A four-state model of the number of promoted electrons in fluoroacetylene, bounded by hand

Fluoroacetylene, HCCF, is linear, in the order H–C–C′–F along z. It has C–H = 1.07 Å, C–C′ = 1.20 Å and C′–F = 1.28 Å. Take the Coulomb Hamiltonian Ĥ of 12 electrons (10 more are frozen) in 9 orbitals: 6σ² 1π⁴ 7σ² 2π⁴ of Hartree–Fock (RHF) in cc-pVDZ, and the lowest 3 of the 5 virtual combinations closest to the STO-3G space. A is the number of promoted electrons, the total occupation of the orbitals that RHF leaves empty.

Keep only the RHF determinant Φ and the normalized parts 2π² → 3π² of ĤΦ, 6σ 1π → 3π 8σ of ĤΦ and 1π 2π → 3π² of ĤΦ. In that order, rounding defines a finite model. With rows separated by semicolons, the energy above Φ's, in 0.01 Eh, is
H = [0, 28, 11, 6; 28, 124, 0, 0; 11, 0, 207, −2; 6, 0, −2, 150],
and A = 0.1B, with
B = [0, 0, 0, 0; 0, 20, 0, 0; 0, 0, 20, 0; 0, 0, 0, 20].
Enclose ⟨B⟩ in the lowest eigenvector ψ of H, whose eigenvalue is E₀. Bounds are rounded outwards.

The bounds on s² and 2sΔ, and the second proof's energy U, are rounded up before they are used. Widths and the percentage come from the printed numbers.

Without its first row and column, H has Gershgorin discs that start at 124, 207 − 2 = 205 and 150 − 2 = 148. By interlacing, its second eigenvalue is at least β = 124. The discs of B give 0 ≤ B ≤ 20. A trial vector with mean energy U and variance σ² is within an angle of ψ whose sine s obeys s² ≤ σ²/(σ² + (β − U)²). If B has mean b and variance Δ² in it, splitting ψ along and across it gives b − 2sΔ − s²(b − 0) ≤ ⟨B⟩ ≤ b + 2sΔ + s²(20 − b).

Φ itself has U = b = 0, σ² = 28² + 11² + 6² = 941 and Δ² = 0. So s² ≤ 941/(941 + 124²) ≈ 0.0577, 2sΔ ≤ 0, and ⟨B⟩ lies in [0.0, 1.2].

First-order perturbation theory gives (1, −28/124, −11/207, −6/150), and 20 times that rounds to v = (20, −5, −1, −1). Then v·v = 427, Hv = (−157, −60, 15, −28) and Bv = (0, −100, −20, −20), so U = −2827/427 ≈ −6.6206, σ² = 29258/427 − U² ≈ 24.687, b = 540/427 ≈ 1.265 and Δ² = 10800/427 − b² ≈ 23.69. So s² ≤ 24.687/(24.687 + 130.621²) ≈ 0.00145, 2sΔ ≤ 0.371, and ⟨B⟩ lies in [0.89, 1.67].

Correcting each entry but the first by its residual over H_ii − U gives (20, −5 + 93.1/130.6, −1 − 8.4/213.6, −1 + 34.6/156.6), and 5 times that rounds to v = (100, −21, −5, −4). Then v·v = 10482, Hv = (−667, 196, 73, 10) and Bv = (0, −420, −100, −80), so U = −71221/10482 ≈ −6.794600, σ² = 488734/10482 − U² ≈ 0.45943, b = 9640/10482 ≈ 0.920 and Δ² = 192800/10482 − b² ≈ 17.55. So s² ≤ 0.45943/(0.45943 + 130.795²) ≈ 2.69×10⁻⁵, 2sΔ ≤ 0.0435, and ⟨B⟩ lies in [0.876, 0.964].

A second proof needs no gap. If H + λB − L is positive, its mean in ψ gives λ⟨B⟩ ≥ L − E₀ ≥ L − U, with U = −6.7946 from the last v. Each L is just under the lowest eigenvalue of H + λB, found numerically, at the best of 12 round λ of each sign. For λ = 0.2 and L = −6.612 that matrix is [6.612, 28, 11, 6; 28, 134.612, 0, 0; 11, 0, 217.612, −2; 6, 0, −2, 160.612]. Eliminating from the last row up, exactly but shown rounded, leaves [6.38786, 28, 11.07471; 28, 134.612, 0; 11.07471, 0, 217.5871], then [5.82418, 28; 28, 134.612], and finally 5.82418 − 28²/134.612 ≈ 3×10⁻⁵. All pivots are positive, so ⟨B⟩ ≥ (−6.612 + 6.7946)/0.2 = 0.913.

For λ = −0.2 and L = −6.9935 that matrix is [6.9935, 28, 11, 6; 28, 126.9935, 0, 0; 11, 0, 209.9935, −2; 6, 0, −2, 152.9935]. Eliminating from the last row up, exactly but shown rounded, leaves [6.7582, 28, 11.07843; 28, 126.9935, 0; 11.07843, 0, 209.96736], then [6.17367, 28; 28, 126.9935], and finally 6.17367 − 28²/126.9935 ≈ 0.0001. All pivots are positive, so ⟨B⟩ ≤ (−6.9935 + 6.7946)/(−0.2) = 0.9945.

The second proof's interval is about as wide as the overlap of the first's intervals. Together they put ⟨B⟩ in [0.913, 0.964], and this model's ⟨A⟩ in [0.0913, 0.0964]. Diagonalization (uncertified) gives E₀ = −6.7975, a second eigenvalue of 129.9 against β = 124, and ⟨B⟩ = 0.953, of whose size the width is 5.4%. With all ¹A₁ states of these orbitals, ⟨A⟩ would be 0.12; the bounds cover neither the truncation nor the rounding.